Choosing operators to bound an observable: 5 electrons in 6 orbitals of BeO⁺ at 1.70 Å

BeO⁺, with its nuclei 1.70 Å apart along z. We keep 5 electrons in 6 localized ROHF/cc-pVDZ orbitals of the doublet, and freeze the other 6. Filled in the mean field: 1 = px(O), 2 = σ(Be–O). Half filled: 3 = py(O). Empty: 4 = sp(Be), 5 = py(Be), 6 = σ*(Be–O).

Let a_p and b_p remove an up and a down electron from orbital p, and E_pq = a_p†a_q + b_p†b_q. Then H = Σ h_pq E_pq + ½ Σ (pq|rs) (E_pq E_rs − δ_qr E_ps) is defined by these rounded integrals, with h_pq = h_qp and (pq|rs) = (qp|rs) = (rs|pq). Any others are set to zero. That can drop small repulsion integrals, apart from their mean field, which we add to h. With that and the rounding, this H is only a model of the active space. Energies are in millihartree.
h11 = −3292, h22 = −3641, h33 = −3370, h44 = −1443, h55 = −1640, h66 = −2245, h24 = 126, h26 = 619, h35 = 277, h46 = −102
(11|11) = 720, (11|22) = 630, (11|33) = 674, (11|44) = 215, (11|55) = 278, (11|66) = 459, (22|22) = 762, (22|33) = 646, (22|44) = 260, (22|55) = 332, (22|66) = 528, (33|33) = 773, (33|44) = 212, (33|55) = 286, (33|66) = 467, (44|44) = 434, (44|55) = 337, (44|66) = 269, (55|55) = 365, (55|66) = 324, (66|66) = 425
(12|12) = 69, (13|13) = 36, (14|14) = 2, (15|15) = 3, (16|16) = 23, (23|23) = 69, (24|24) = 6, (25|25) = 14, (26|26) = 128, (35|35) = 29, (36|36) = 22, (45|45) = 41, (46|46) = 5, (56|56) = 40
(11|24) = −28, (11|26) = −160, (11|35) = −84, (22|24) = −40, (22|26) = −157, (22|35) = −58, (22|46) = −4, (33|24) = −29, (33|26) = −172, (33|35) = −105, (44|24) = 12, (44|26) = 31, (44|35) = 18, (44|46) = −6, (55|26) = 27, (55|35) = 15, (55|46) = 7, (66|24) = −20, (66|26) = −65, (66|35) = −26
(12|16) = −18, (13|15) = −6, (23|36) = −23, (23|45) = 5, (23|56) = 25, (24|26) = 7, (24|35) = 4, (24|46) = 2, (25|36) = 11, (25|45) = 13, (25|56) = 20, (26|35) = 47, (34|45) = 3, (36|45) = 5, (36|56) = 6, (45|56) = 23

E₀ is the lowest energy of this finite-basis H for 5 electrons with total spin 1/2. ⟨H⟩ is linear in the moments γ_pq = ⟨E_pq⟩ and Γ(pq|rs) = ⟨E_pq E_rs⟩ − δ_qr γ_ps, the spin-free one- and two-electron reduced density matrices (RDMs). As H is real, we can take the state to be real, with γ_pq = γ_qp and Γ(pq|rs) = Γ(rs|pq) = Γ(qp|sr). Minimizing ⟨H⟩ over all values of the moments that meet a chosen set of necessary conditions is a semidefinite program, and gives a lower bound (the variational 2-RDM method, or bootstrap).

Our operators are the excitations E_pq, the triplet excitations M_pq = √6 b_p†a_q, the singlet pairs S_pq = b_q a_p + b_p a_q, the triplet pairs T_pq = √6 a_q a_p, the hole pairs S† and T†, and c_p = √2 a_p and c†. The square roots only clear fractions. Averaging a state over all directions of its spin leaves γ and Γ unchanged, so we always do so, for trial states too. Then γ and Γ determine the averages of our operators' products. Normal ordering gives
⟨E_pq†E_rs⟩ = δ_pr γ_qs + Γ(qp|rs)
⟨M_pq†M_rs⟩ = 3δ_pr γ_qs − Γ(qp|rs) − 2Γ(qs|rp)
⟨S_pq†S_rs⟩ = Γ(pr|qs) + Γ(ps|qr)
⟨T_pq†T_rs⟩ = Γ(pr|qs) − Γ(ps|qr)
For holes, add 2δ_pq w_rs + 2δ_rs w_pq − δ_ps w_rq − δ_rq w_ps to each Γ(pq|rs), where w = δ − γ.

The N-representability conditions that we impose are:
- Sum rules, two for the number of electrons and one for the total spin: Σ γ_pp = 5, Σ_r Γ(pq|rr) = 4γ_pq and Σ Γ(pq|qp) = −4.
- Box bounds: 0 ≤ γ_pp ≤ 2, 0 ≤ Γ(pp|qq) ≤ 4, and any other γ is within ±1 and Γ within ±2.
- ⟨A†A⟩ ≥ 0 for each single operator A above.
- The square O†O has ⟨O†O⟩ ≥ 0 for every real combination O of the operators in a chosen basis, so that their moment matrix ⟨A†B⟩ is positive semidefinite. It has a block for each type of operator, and the constant 1 counts as type E. Complete blocks give the P (S, T), Q (S†, T†) and G (E, M) conditions.

This H is small enough to diagonalize, so we do that first. To make a trial state, we take the main kets of the exact lowest state, and optimize and round their amplitudes. This trial state, which we don't normalize, gives an upper bound. In its kets, pq creates the singlet pair a_p†b_q† + a_q†b_p†, pp creates a_p†b_p†, and a lone p creates a_p†.
ψ = 200|22 33 1⟩ + 30|22 35 1⟩ − 16|33 66 1⟩ − 9|22 55 1⟩ + 8|13 22 5⟩ − 8|26 35 1⟩ − 6|16 33 2⟩ − 4|22 66 1⟩ + 3|23 56 1⟩ − 2|24 35 1⟩ − 2|33 46 1⟩ − |13 26 5⟩ + |26 55 1⟩
Its energy is U ≈ −10858.491. The orbitals hold 1.00, 1.98, 1.95, 0.00, 0.05 and 0.02 electrons. By the gap we mean U minus the lower bound, and by a gain or loss a rise or fall of the lower bound. We also solve with complete blocks beforehand, and use that bound and E₀ to judge our progress and decide when to stop.

We want to bound X = γ66 in the lowest state with this number and spin. It is the number of electrons in orbital 6, and is 0.023 in ψ. That lowest state has ⟨H⟩ ≤ U, so we add that to the conditions, and find the least and the greatest X that they allow. We start from the 100 operators that come nearest to annihilating ψ, add 6 by a greedy search for the energy's bound, and drop 42 that add little to it. That gives this basis:
Block E: E14, E16, E23, E24, E25, E26, E35, E36, E42, E44, E45, E53, E55, E56, E62, E64, E65, E66
Block M: M11, M22, M23, M24, M25, M26, M32, M33, M34, M35, M36, M54, M56, M63, M64, M65, M66
Block S: all but S12, S13, S14, S15, S16, S22, S23 and S33
Block S†: S11†, S22†, S26†, S33†, S35†, S55†
Block T: T24, T25, T26, T34, T36, T45, T46, T56
Block T†: T24†, T26†

We first find the interval that complete blocks allow, so that we can stop if ours gets nearly as narrow. At each step we look for single operators or groups of up to three that would rule out the solution at either end, and shortlist them by cheap estimates that use ψ. We try each candidate by solving for both ends again, and keep the one that narrows the interval most per operator. Those that we show or work through are picked afterwards: the winner, the best for each end and for the energy, and a sample that favours the better ones. We give each with the lowest eigenvalue that its block would have at each end's solution, and with what it would gain for the energy's own lower bound. The ends are rounded outwards, and their rises and falls follow from the rounded ends. Choices are made before rounding, and ties or very near ties are broken arbitrarily. Gains, losses and computed bounds follow from the rounded gaps, so a very small gain or loss shows as zero. Moments, matrix entries, weights and other diagnostics are each rounded from unrounded values, so they can disagree in the last digits, or show as zero when small. Numbers are computed in floating point unless they are called proved. Proved bounds are also rounded outwards, and the proof rounds U up. By the minimizer we mean the optimal moments, taken near their analytic centre if they aren't unique.

Step 1. Now 0.000 ≤ X ≤ 0.332, and the gap is 38.9. We try 28 candidates, and show 9.
The solution with the greatest X has Γ(24|42) = −0.196 (0.00 in ψ; coefficient 6 in ⟨H⟩, counting every term with this moment), γ24 = 0.27 (−0.01 in ψ; coefficient 252 in ⟨H⟩), Γ(24|24) = −0.19 (0.00 in ψ; coefficient 6 in ⟨H⟩), γ22 = 1.82 and γ44 = 0.251. For O = E24 + 0.2 E42 − 0.3,
⟨O†O⟩ = [γ44 + Γ(24|42)] + 0.04[γ22 + Γ(24|42)] + 0.09 + 0.4Γ(24|24) − 0.72γ24 = 0.055 + 0.065 + 0.090 − 0.076 − 0.194 = −0.060, against 0.17 in ψ.
add | eigenvalue at the least X | at the greatest | rise of the least X | fall of the greatest | gain for the energy
1 | −0.018 | −0.33 | 0.000 | 0.063 | 4.1
E11 | −0.00069 | −0.56 | 0.000 | 0.032 | 1.5
E11, E33 | −0.38 | −0.64 | 0.001 | 0.079 | 6.5
E52 | −0.015 | −0.043 | 0.000 | 0.002 | 1.0
M62 | −0.021 | −0.27 | 0.001 | 0.033 | 9.2
S33 | −0.58 | −0.28 | 0.001 | 0.015 | 1.7
S44† | −0.020 | −0.046 | 0.000 | 0.002 | 0.4
S66† | −0.0033 | −0.32 | 0.000 | 0.036 | 4.9
T13†, T15† | −0.35 | 0 | 0.001 | 0.000 | 1.3
We keep the constant.

Step 2. Now 0.000 ≤ X ≤ 0.269, and the gap is 34.8. We try 26 candidates, and show 8.
The solution with the least X has γ33 = 0.99 (1.95 in ψ), Γ(11|35) = 0.02 (0.23 in ψ; coefficient −168 in ⟨H⟩), γ35 = 0.117, γ55 = 0.03, Γ(11|33) = 1.95, Γ(11|55) = 0.05, Γ(13|31) = −0.97, Γ(13|51) = −0.01 and Γ(15|51) = −0.03. For O = M15 − 0.9 M13,
⟨O†O⟩ = [3γ55 − 2Γ(11|55) − Γ(15|51)] + 0.81[3γ33 − 2Γ(11|33) − Γ(13|31)] − 1.8[3γ35 − 2Γ(11|35) − Γ(13|51)] = 0.02 + 0.03 − 0.58 = −0.53, against 1.9 in ψ.
add | at the least | at the greatest | rise | fall | energy
E33 | −0.19 | −0.17 | 0.002 | 0.010 | 2.5
M13, M15 | −0.29 | −0.018 | 0.001 | 0.001 | 0.5
M53, M62 | −0.12 | −0.61 | 0.002 | 0.044 | 10.3
M62 | −0.029 | −0.38 | 0.001 | 0.043 | 10.0
S24† | −0.0083 | −0.077 | 0.000 | 0.002 | 0.0
S44† | −0.022 | −0.051 | 0.001 | 0.002 | 0.3
S66† | −0.0040 | −0.35 | 0.001 | 0.054 | 7.5
T35 | −0.0090 | −0.12 | 0.000 | 0.003 | 0.1
We keep S66†, which puts a singlet pair into σ*(Be–O).

Step 3. Now 0.001 ≤ X ≤ 0.215, and the gap is 27.28. We try 26 candidates, and show 9.
The solution with the greatest X has γ55 = 0.117 (0.05 in ψ), Γ(22|22) = 1.844 (1.97 in ψ), Γ(22|55) = 0.052 (0.085 in ψ), γ22 = 1.894 and Γ(55|55) = 0.028. For O = E55 + 0.8 E22 − 1.7,
⟨O†O⟩ = [γ55 + Γ(55|55)] + 0.64[γ22 + Γ(22|22)] + 2.89 + 1.6Γ(22|55) − 3.4γ55 − 2.72γ22 = 0.145 + 2.392 + 2.890 + 0.083 − 0.398 − 5.152 = −0.040, against 0.064 in ψ.
add | at the least | at the greatest | rise | fall | energy
E11, E22, E33 | −0.34 | −0.28 | 0.001 | 0.064 | 9.14
E11, E33 | −0.33 | −0.089 | 0.001 | 0.064 | 9.14
E22 | −0.0033 | −0.052 | 0.000 | 0.040 | 5.15
E33 | −0.19 | −0.054 | 0.001 | 0.003 | 1.09
M62 | −0.031 | −0.46 | 0.000 | 0.033 | 7.85
S22 | −0.033 | −0.14 | 0.000 | 0.022 | 3.43
S33 | −0.50 | −0.059 | 0.000 | 0.003 | 0.52
S23†, S56† | −0.019 | −0.23 | 0.000 | 0.010 | 1.78
S44† | −0.024 | −0.035 | 0.000 | 0.002 | 0.45
We keep E22, which counts the electrons in σ(Be–O).

Step 4. Now 0.001 ≤ X ≤ 0.175, and the gap is 22.13. We try 24 candidates, and show 8.
The solution with the greatest X has Γ(22|66) = 0.228 (0.01 in ψ), γ22 = 1.92, γ33 = 1.12, γ66 = 0.174, Γ(23|36) = 0.163, Γ(26|26) = −0.284, Γ(26|33) = 0.15, Γ(26|62) = −0.076 and Γ(33|33) = 0.26. For O = M26 + 0.2 M33 − 0.14 M62,
⟨O†O⟩ = [3γ66 − 2Γ(22|66) − Γ(26|62)] + 0.04[3γ33 − 3Γ(33|33)] + 0.0196[3γ22 − 2Γ(22|66) − Γ(26|62)] − 0.344[2Γ(23|36) + Γ(26|33)] + 0.84Γ(26|26) = 0.142 + 0.103 + 0.105 − 0.164 − 0.239 = −0.053, against 0.031 in ψ.
add | at the least | at the greatest | rise | fall | energy
M62 | −0.025 | −0.14 | 0.000 | 0.025 | 4.97
E11 | −0.18 | −0.23 | 0.001 | 0.024 | 3.99
E33 | −0.22 | −0.32 | 0.001 | 0.024 | 3.99
E52 | −0.016 | −0.0065 | 0.000 | 0.001 | 0.35
M42 | −0.020 | −0.060 | 0.000 | 0.004 | 0.56
M52 | −0.015 | −0.028 | 0.000 | 0.002 | 0.51
M55 | −0.014 | −0.058 | 0.000 | 0.003 | 0.73
T13†, T15† | −0.29 | 0 | 0.001 | 0.000 | 0.19
We keep M62, which moves an electron from σ(Be–O) to σ*(Be–O) and flips its spin.

Step 5. Now 0.0018 ≤ X ≤ 0.1499, and the gap is 17.16. We try 24 candidates, and show 8.
The solution with the greatest X has Γ(33|33) = 0.10 (1.91 in ψ), γ33 = 1.04, γ35 = 0.21, γ55 = 0.07, Γ(33|35) = 0.31 and Γ(35|53) = 0.06. For O = E35 − 0.8 E33 + 0.5,
⟨O†O⟩ = [γ55 + Γ(35|53)] + 0.64[γ33 + Γ(33|33)] + 0.25 − 1.6[γ35 + Γ(33|35)] + γ35 − 0.8γ33 = 0.13 + 0.73 + 0.25 − 0.83 + 0.21 − 0.83 = −0.34, against 0.71 in ψ.
add | at the least | at the greatest | rise | fall | energy
E33 | −0.25 | −0.37 | 0.0030 | 0.0376 | 5.70
E11 | −0.20 | −0.24 | 0.0030 | 0.0376 | 5.70
E63 | −0.0089 | −0.084 | 0.0001 | 0.0142 | 1.58
M42 | −0.015 | −0.033 | 0.0001 | 0.0020 | 0.33
M55 | −0.013 | −0.043 | 0.0003 | 0.0030 | 0.31
S33 | −0.54 | −0.50 | 0.0025 | 0.0213 | 3.78
S13†, S15† | −0.11 | −0.043 | 0.0008 | 0.0042 | 1.29
S44† | −0.010 | −0.016 | 0.0001 | 0.0010 | 0.18
We keep E33, which counts the electrons in py(O).

Step 6. Now 0.0048 ≤ X ≤ 0.1123, and the gap is 11.46. We try 28 candidates, and show 6.
The solution with the greatest X has γ11 = 1.16 (1.00 in ψ) and Γ(12|21) = −1.16 (−0.99 in ψ; coefficient 69 in ⟨H⟩). For A = S12† and B = S16†,
⟨A†A⟩ = 2 − γ11 − γ22 + Γ(11|22) + Γ(12|21) = 0
⟨A†B⟩ = −γ26 + Γ(11|26) + Γ(12|61) = 0.27, ⟨B†B⟩ = 2 − γ11 − γ66 + Γ(11|66) + Γ(16|61) = 0.77
So O = A − 0.3B has ⟨O†O⟩ = −0.093, against 0.074 in ψ.
add | at the least | at the greatest | rise | fall | energy
E32 | −0.0010 | −0.0022 | 0.0001 | 0.0002 | 0.24
E34 | −0.0018 | −0.032 | 0.0001 | 0.0018 | 0.05
E46 | −0.000003 | −0.0016 | 0.0000 | 0.0006 | 0.03
E63 | −0.013 | −0.040 | 0.0007 | 0.0116 | 1.86
M53 | −0.055 | −0.029 | 0.0017 | 0.0037 | 1.06
S12†, S16† | −0.0029 | −0.082 | 0.0001 | 0.0086 | 1.12
We keep E63, which moves an electron from py(O) to σ*(Be–O).

Step 7. Now 0.0055 ≤ X ≤ 0.1007, and the gap is 9.60. We try 24 candidates, and show 9.
The solution with the greatest X has Γ(25|25) = −0.22 (0.00 in ψ; coefficient 14 in ⟨H⟩), Γ(22|22) = 1.94, Γ(26|26) = −0.20, Γ(55|55) = 0.004, Γ(56|56) = 0.002 and Γ(66|66) = 0.03. For O = S55 + 0.5 S66 + 0.2 S22,
⟨O†O⟩ = 2Γ(55|55) + 0.5Γ(66|66) + 0.08Γ(22|22) + 2Γ(56|56) + 0.8Γ(25|25) + 0.4Γ(26|26) = 0.008 + 0.015 + 0.155 + 0.004 − 0.176 − 0.080 = −0.074, against 0.11 in ψ.
add | at the least | at the greatest | rise | fall | energy
E12, E21, E61 | −0.0053 | −0.085 | 0.0002 | 0.0152 | 1.85
E46 | −0.000024 | −0.0012 | 0.0000 | 0.0004 | 0.03
E52 | −0.0039 | −0.026 | 0.0001 | 0.0023 | 0.36
M44 | −0.0016 | −0.0079 | 0.0001 | 0.0015 | 0.07
M45 | −0.00088 | −0.012 | 0.0000 | 0.0004 | 0.02
M52 | −0.015 | −0.10 | 0.0004 | 0.0047 | 1.02
M53 | −0.042 | −0.032 | 0.0015 | 0.0045 | 1.14
S22 | −0.013 | −0.10 | 0.0006 | 0.0093 | 1.31
T35 | −0.014 | −0.077 | 0.0003 | 0.0023 | 0.58
We keep S22, which takes a singlet pair from σ(Be–O).

Step 8. Now 0.0061 ≤ X ≤ 0.0914, and the gap is 8.29. We try 23 candidates, and show 9.
The solution with the greatest X has Γ(35|35) = −0.16 (−0.08 in ψ; coefficient 29 in ⟨H⟩), Γ(34|36) = −0.09 (0.00 in ψ; coefficient 0 in ⟨H⟩), Γ(33|33) = 1.62, Γ(44|66) = 0.00, Γ(45|65) = 0.001, Γ(46|64) = 0.00 and Γ(55|55) = 0.005. For O = S55 + 0.6 S46 + 0.1 S33,
⟨O†O⟩ = 2Γ(55|55) + 0.36[Γ(44|66) + Γ(46|64)] + 0.02Γ(33|33) + 2.4Γ(45|65) + 0.4Γ(35|35) + 0.24Γ(34|36) = 0.010 + 0.000 + 0.032 + 0.002 − 0.064 − 0.022 = −0.042, against 0.012 in ψ.
add | at the least | at the greatest | rise | fall | energy
E12 | −0.0036 | −0.081 | 0.0001 | 0.0051 | 0.57
E32 | −0.000065 | −0.0026 | 0.0000 | 0.0011 | 0.10
E52 | −0.0022 | −0.0020 | 0.0001 | 0.0001 | 0.05
M44 | −0.00051 | −0.0036 | 0.0001 | 0.0007 | 0.05
M45 | −0.0010 | −0.0080 | 0.0000 | 0.0004 | 0.01
M53 | −0.045 | −0.058 | 0.0018 | 0.0075 | 1.52
M55 | −0.017 | −0.012 | 0.0010 | 0.0010 | 0.57
S33 | −0.024 | −0.067 | 0.0005 | 0.0053 | 0.48
T35 | −0.012 | −0.085 | 0.0004 | 0.0032 | 0.64
We keep M53, which moves an electron from py(O) to py(Be) and flips its spin.

Step 9. Now 0.0079 ≤ X ≤ 0.0839, and the gap is 6.77. We try 25 candidates, and show 8.
The solution with the least X has Γ(12|21) = −1.0763 (−0.99 in ψ; coefficient 69 in ⟨H⟩), γ11 = 1.0763, Γ(12|61) = 0.067 and Γ(16|61) = −0.01. For O = E21 − 0.06 E61,
⟨O†O⟩ = [γ11 + Γ(12|21)] + 0.0036[γ11 + Γ(16|61)] − 0.12Γ(12|61) = 0.0000 + 0.0038 − 0.0080 = −0.0042, against 0.010 in ψ.
add | at the least | at the greatest | rise | fall | energy
E12 | −0.0042 | −0.074 | 0.0001 | 0.0040 | 0.40
E21, E61 | −0.0052 | −0.068 | 0.0003 | 0.0139 | 1.21
E46 | −0.000049 | −0.00082 | 0.0000 | 0.0007 | 0.08
M42 | −0.00079 | −0.0015 | 0.0001 | 0.0003 | 0.08
M52 | −0.0090 | −0.021 | 0.0003 | 0.0012 | 0.34
S12, S16 | −0.0023 | −0.046 | 0.0001 | 0.0021 | 0.24
S24† | −0.0020 | −0.011 | 0.0000 | 0.0004 | 0.03
T35† | −0.00011 | −0.0019 | 0.0000 | 0.0005 | 0.04
We keep E21 and E61.

Step 10. Now 0.0082 ≤ X ≤ 0.0700, and the gap is 5.56. We try 22 candidates, and show 7.
The solution with the greatest X has Γ(33|66) = 0.10 (0.04 in ψ) and Γ(36|36) = −0.16 (−0.04 in ψ; coefficient 22 in ⟨H⟩). For A = M36, B = M45, C = M43 and D = M63,
⟨A†A⟩ = 3γ66 − 2Γ(33|66) − Γ(36|63) = 0.058
⟨A†B⟩ = −2Γ(34|56) − Γ(36|54) = −0.024, ⟨B†B⟩ = 3γ55 − 2Γ(44|55) − Γ(45|54) = 0.159
⟨A†C⟩ = −3Γ(34|36) = 0.222, ⟨B†C⟩ = 3γ35 − Γ(34|45) − 2Γ(35|44) = 0.60, ⟨C†C⟩ = 3γ33 − 2Γ(33|44) − Γ(34|43) = 5.17
⟨A†D⟩ = −3Γ(36|36) = 0.465, ⟨B†D⟩ = −2Γ(35|46) − Γ(36|45) = 0.02, ⟨C†D⟩ = −2Γ(33|46) − Γ(34|63) = −0.07, ⟨D†D⟩ = 3γ33 − 2Γ(33|66) − Γ(36|63) = 5.07
So O = A + 0.5B − 0.1C − 0.1D has ⟨O†O⟩ = −0.025, against 0.077 in ψ.
add | at the least | at the greatest | rise | fall | energy
E12 | −0.0031 | −0.026 | 0.0001 | 0.0014 | 0.21
E54 | −0.00059 | −0.0034 | 0.0000 | 0.0002 | 0.04
M43, M45 | −0.0041 | −0.031 | 0.0001 | 0.0006 | 0.07
M52 | −0.010 | −0.024 | 0.0003 | 0.0005 | 0.20
S33 | −0.0060 | −0.033 | 0.0002 | 0.0018 | 0.15
T35 | −0.010 | −0.057 | 0.0004 | 0.0018 | 0.41
T35† | −0.000093 | −0.00072 | 0.0000 | 0.0002 | 0.02
We keep T35, which takes a triplet pair from py(O) and py(Be).

Step 11. Now 0.0086 ≤ X ≤ 0.0682, and the gap is 5.15. We try 27 candidates, and show 10.
The solution with the greatest X has Γ(16|61) = −0.066 (−0.01 in ψ; coefficient 23 in ⟨H⟩), Γ(12|61) = 0.131 (0.05 in ψ; coefficient −36 in ⟨H⟩), γ22 = 1.95, γ26 = 0.015, γ66 = 0.068 and Γ(12|21) = −1.15. For O = E16 − 0.2 E12,
⟨O†O⟩ = [γ66 + Γ(16|61)] + 0.04[γ22 + Γ(12|21)] − 0.4[γ26 + Γ(12|61)] = 0.002 + 0.032 − 0.058 = −0.024, against 0.034 in ψ.
add | at the least | at the greatest | rise | fall | energy
E12 | −0.0031 | −0.028 | 0.0000 | 0.0015 | 0.20
E13, E15 | −0.0034 | 0 | 0.0000 | 0.0000 | 0.00
E41 | −0.00023 | −0.0011 | 0.0000 | 0.0002 | 0.02
E46 | −0.000032 | −0.00075 | 0.0000 | 0.0004 | 0.02
M52 | −0.010 | −0.027 | 0.0003 | 0.0006 | 0.21
M55 | −0.0029 | −0.0083 | 0.0001 | 0.0009 | 0.09
S12, S16 | −0.00017 | −0.021 | 0.0000 | 0.0008 | 0.02
S33 | −0.0072 | −0.016 | 0.0002 | 0.0008 | 0.14
S12†, S16† | −0.0037 | −0.0028 | 0.0001 | 0.0000 | 0.09
T23 | −0.0059 | −0.010 | 0.0001 | 0.0008 | 0.23
We keep E12, which moves an electron from σ(Be–O) to px(O).

Step 12. Now 0.0086 ≤ X ≤ 0.0667, and the gap is 4.95. We try 27 candidates, and show 11.
The solution with the least X has γ66 = 0.009 (0.023 in ψ) and Γ(22|22) = 1.985 (1.966 in ψ). For A = M66, B = M22 and C = M46,
⟨A†A⟩ = 3γ66 − 3Γ(66|66) = 0.0068
⟨A†B⟩ = −Γ(22|66) − 2Γ(26|62) = −0.0096, ⟨B†B⟩ = 3γ22 − 3Γ(22|22) = 0.0147
⟨A†C⟩ = −3Γ(46|66) = −0.0047, ⟨B†C⟩ = −Γ(22|46) − 2Γ(24|62) = −0.0041, ⟨C†C⟩ = 3γ66 − 2Γ(44|66) − Γ(46|64) = 0.025
So O = A + 0.7B + 0.3C has ⟨O†O⟩ = −0.0017, against 0.016 in ψ.
add | at the least | at the greatest | rise | fall | energy
E32 | −0.000088 | −0.0060 | 0.0001 | 0.0005 | 0.00
E43 | −0.00049 | −0.0025 | 0.0001 | 0.0006 | 0.08
M13, M15 | 0 | −0.026 | 0.0000 | 0.0006 | 0.00
M42 | −0.00094 | −0.0015 | 0.0001 | 0.0003 | 0.07
M46 | −0.0017 | −0.00081 | 0.0002 | 0.0002 | 0.08
M52 | −0.010 | −0.028 | 0.0004 | 0.0006 | 0.20
M55 | −0.0033 | −0.0056 | 0.0002 | 0.0008 | 0.09
S23 | −0.00090 | −0.0065 | 0.0001 | 0.0008 | 0.03
S33 | −0.0069 | −0.015 | 0.0003 | 0.0009 | 0.12
S13†, S15† | −0.0022 | −0.0037 | 0.0001 | 0.0003 | 0.05
S46† | −0.0011 | −0.0079 | 0.0001 | 0.0009 | 0.10
We keep S33, which takes a singlet pair from py(O).

Step 13. Now 0.0089 ≤ X ≤ 0.0658, and the gap is 4.83. We try 26 candidates, and show 7.
The solution with the greatest X has Γ(26|35) = −0.22 (−0.17 in ψ; coefficient 94 in ⟨H⟩) and Γ(25|36) = 0.009 (0.041 in ψ; coefficient 22 in ⟨H⟩). For A = S56 and B = S23,
⟨A†A⟩ = Γ(55|66) + Γ(56|65) = 0.0219
⟨A†B⟩ = Γ(25|36) + Γ(26|35) = −0.216, ⟨B†B⟩ = Γ(22|33) + Γ(23|32) = 1.73
So O = A + 0.12B has ⟨O†O⟩ = −0.0050, against 0.0062 in ψ.
add | at the least | at the greatest | rise | fall | energy
M42 | −0.00088 | −0.0017 | 0.0001 | 0.0003 | 0.08
M44 | −0.0012 | −0.00030 | 0.0001 | 0.0000 | 0.06
M45 | −0.00067 | −0.0013 | 0.0000 | 0.0000 | 0.02
M52 | −0.0085 | −0.026 | 0.0003 | 0.0003 | 0.19
M55 | −0.0024 | −0.0050 | 0.0001 | 0.0006 | 0.13
S23 | −0.0012 | −0.0070 | 0.0000 | 0.0006 | 0.04
T46† | 0.0002 | −0.00026 | 0.0000 | 0.0000 | 0.01
We keep M55, which flips the spin in py(Be).

Step 14. Now 0.0090 ≤ X ≤ 0.0652, and the gap is 4.70. We try 24 candidates, and show 8.
The solution with the greatest X has Γ(56|65) = 0.006 (0.000 in ψ; coefficient 40 in ⟨H⟩) and Γ(26|35) = −0.23 (−0.17 in ψ; coefficient 94 in ⟨H⟩). For A = T56, B = T36 and C = T23,
⟨A†A⟩ = Γ(55|66) − Γ(56|65) = 0.0094
⟨A†B⟩ = Γ(35|66) − Γ(36|65) = −0.019, ⟨B†B⟩ = Γ(33|66) − Γ(36|63) = 0.16
⟨A†C⟩ = Γ(25|36) − Γ(26|35) = 0.249, ⟨B†C⟩ = Γ(23|36) − Γ(26|33) = −0.02, ⟨C†C⟩ = Γ(22|33) − Γ(23|32) = 5.17
So O = A + 0.1B − 0.05C has ⟨O†O⟩ = −0.0046, against 0.0018 in ψ.
add | at the least | at the greatest | rise | fall | energy
E32 | −0.000066 | −0.0056 | 0.0001 | 0.0003 | 0.00
E43 | −0.00038 | −0.00067 | 0.0001 | 0.0002 | 0.06
E54 | −0.00017 | −0.0014 | 0.0001 | 0.0003 | 0.03
M13, M15 | 0 | −0.022 | 0.0000 | 0.0003 | 0.00
M52 | −0.0081 | −0.024 | 0.0003 | 0.0003 | 0.15
S23 | −0.0012 | −0.0040 | 0.0001 | 0.0005 | 0.11
T23 | −0.0033 | −0.0075 | 0.0001 | 0.0010 | 0.11
T46† | 0.0007 | −0.00025 | 0.0000 | 0.0000 | 0.00
We keep T23, which takes a triplet pair from σ(Be–O) and py(O).

We have added 15 operators. We stop here to keep the program small. A greedy search for the energy's bound, in which we allow larger groups, would have added the constant, E11, E12, E33, E34, E63, M52, M53, M62, S22, S12†, S16†, S66†, T23 and T35 instead.
basis | least X | greatest X | energy's gap
chosen for X | 0.009 | 0.065 | 4.59
chosen for the energy | 0.009 | 0.070 | 4.44
complete | 0.010 | 0.059 | 3.83

For a proof, we bound H + fX from below with our basis, where 1/|f| is about the multiplier of the energy condition at each end. The certificates, rounded to rational numbers and verified in exact arithmetic, prove that in every state with this number and spin:
⟨H⟩ + 680X ≥ −10852.27, so ⟨H⟩ ≤ −10858.49 gives X ≥ 0.009.
⟨H⟩ − 180X ≥ −10870.05, so ⟨H⟩ ≤ −10858.49 gives X ≤ 0.065.
So we have proved 0.009 ≤ X ≤ 0.065 in the lowest state of this H with this number and spin. The exact state from our earlier diagonalization has X ≈ 0.025.